Moment bounds for two spin-1 ions joined by two ligands at 105°

The cluster has eight orbitals and 12 electrons, with model parameters in eV:
- ions A and B: orbitals d₁ and d₂ at ε = −3.8; U = 4, J = 0.6
- ligands L and M: orbitals x and y at ε = −6; U = 4, J = 1.2
Each atom has Σ εᵢnᵢ + U Σ nᵢ↑nᵢ↓, plus Kanamori's (U − 5J/2)nᵢnⱼ − 2J Sᵢ·Sⱼ + J(c†ᵢ↑c†ᵢ↓cⱼ↓cⱼ↑ + h.c.) for each pair of its orbitals. The hopping −t Σσ (c†ᵢσ cⱼσ + h.c.) has t = 0.63 for A(d₁)–L(x) and A(d₁)–M(x); t = −0.63 for B(d₁)–L(x) and B(d₁)–M(x); t = 0.49 for A(d₁)–L(y), B(d₁)–L(y), A(d₁)–M(y) and B(d₁)–M(y).

E(S) is this finite model's lowest energy with total spin S, measured from −34.8 eV, the rounded minimum without hopping. Do high-degree operators on single atoms or bilinears between atoms give the better lower bound?

Bounds are rounded outwards (lower ones down, upper ones up). Gaps and percentages come from the printed numbers, and those marked ≤ are rounded up.

Writing n(s) for n electrons with spin s, the interacting atoms have these lowest energies at and near their fillings:
- A and B: 1(1/2) at −3.8; 2(0) at −4.2; 2(1) at −5.4; 3(1/2) at −2.4
- L and M: 2(0) at −9.2; 2(1) at −11.6; 3(1/2) at −12; 4(0) at −12

Without hopping, a lowest state has 2(1) on A, 4(0) on L, 4(0) on M and 2(1) on B, at −5.4 − 12 − 12 − 5.4. With it, numerical eigenvectors give E(0) ≤ −0.75322, E(1) ≤ −0.75180 and E(2) ≤ −0.74894. For certified lower bounds we minimize ⟨H⟩ over symmetric moments that make ⟨X†Y⟩ positive semidefinite for X and Y in one list for the whole cluster, in a state annihilated by Σnᵢ − 12, by the total Sᶻ − S and S⁺, and by operators that lead to an impossible sector. The list always has 1, c, c† and the bilinears within each atom.

One route adds the bilinears between atoms, which gives the D, Q and G conditions. The other makes each interacting atom's density matrix positive, and adds the spin-½ parts of its cubic operators c†cc and quintic ones c†c†ccc, with adjoints, in which just one orbital, a hopping one, appears an odd number of times. For example, with A's orbitals numbered in order, the commutator of c₁↑ with that atom's energy is −3.8c₁↑ + 4n₁↓c₁↑ + 2.2n₂↑c₁↑ + 2.8n₂↓c₁↑ − 0.6S⁻₂c₁↓ + 0.6c†₁↓c₂↓c₂↑. Spin dressing adds Sᶻc↑ + S⁻c↓, with an ion's spin and another atom's hopping electron.

constraints | moments for each S | seconds | E(0) ≥ | E(1) ≥ | E(2) ≥ | gap/|E(0)|
atomic density matrices | 111, 225, 225 | 0.4 | −0.999 | −0.950 | −0.7508 | 33%
those + cubic | 283, 569, 569 | 2.0 | −0.8184 | −0.8004 | −0.74895 | 8.7%
those + cubic + quintic | 679, 1361, 1361 | 23 | −0.8092 | −0.7962 | −0.74895 | 7.4%
DQG | 289, 696, 696 | 3.4 | −0.75349 | −0.75182 | −0.74895 | 0.036%
DQG + atomic density matrices | 299, 713, 713 | 8.3 | −0.75346 | −0.75182 | −0.74895 | 0.032%
both routes | 811, 1737, 1737 | 56 | −0.75338 | −0.75182 | −0.74895 | 0.021%
both + spin dressing | 998, 2137, 2137 | 108 | −0.75334 | −0.75182 | −0.74895 | 0.016%

For the singlet, which hopping takes down to −0.753 eV, DQG ends within 0.27 meV, while the atomic route leaves 55.98 meV. The trial states put the triplet 1.42 meV above the singlet, and the table proves at least 1.4 meV. These are some uncertified optimal moments for S = 0, each rounded on its own, where a hop is Σσ (c†c + h.c.).

mean of | first row | with cubic | DQG | last row | trial state, symmetrized
electrons in A(d₁) | 1.000 | 1.041 | 1.099 | 1.099 | 1.099
electrons in A(d₂) | 1.150 | 1.084 | 1.000 | 1.000 | 1.000
electrons in L(x) | 1.864 | 1.920 | 1.934 | 1.935 | 1.935
electrons in L(y) | 1.986 | 1.956 | 1.967 | 1.967 | 1.967
electrons in B(d₁) | 1.000 | 1.041 | 1.099 | 1.099 | 1.099
electrons in B(d₂) | 1.150 | 1.084 | 1.000 | 1.000 | 1.000
spin squared on A | 1.812 | 1.838 | 1.875 | 1.875 | 1.875
spin squared on B | 1.812 | 1.838 | 1.875 | 1.875 | 1.875
hop A(d₁)–L(x) | 0.685 | 0.408 | 0.358 | 0.356 | 0.356
hop A(d₁)–L(y) | 0.089 | 0.279 | 0.233 | 0.235 | 0.235
hop L(x)–B(d₁) | −0.685 | −0.408 | −0.358 | −0.356 | −0.356
hop L(y)–B(d₁) | 0.089 | 0.279 | 0.233 | 0.235 | 0.235
spin product of A and B | −1.697 | −1.746 | −1.805 | −1.805 | −1.805

Scaling every hopping changes the comparison as follows, leaving out S = 2 (within 1 meV throughout).

S | factor | E(S) ≤ | with cubic | gap | DQG | gap
0 | 0.25 | −0.052601 | −0.05297 | 0.70% | −0.052603 | ≤0.01%
0 | 0.5 | −0.20505 | −0.2104 | 2.6% | −0.20508 | ≤0.02%
0 | 2 | −2.4785 | −2.954 | 19% | −2.5158 | 1.5%
0 | 4 | −10.4450 | −10.5210 | 0.73% | −10.4571 | 0.12%
1 | 0.25 | −0.052594 | −0.05288 | 0.54% | −0.052596 | ≤0.01%
1 | 0.5 | −0.20495 | −0.2090 | 2.0% | −0.20496 | ≤0.01%
1 | 2 | −2.4853 | −2.853 | 15% | −2.4971 | 0.47%
1 | 4 | −8.6174 | −8.823 | 2.4% | −8.6262 | 0.10%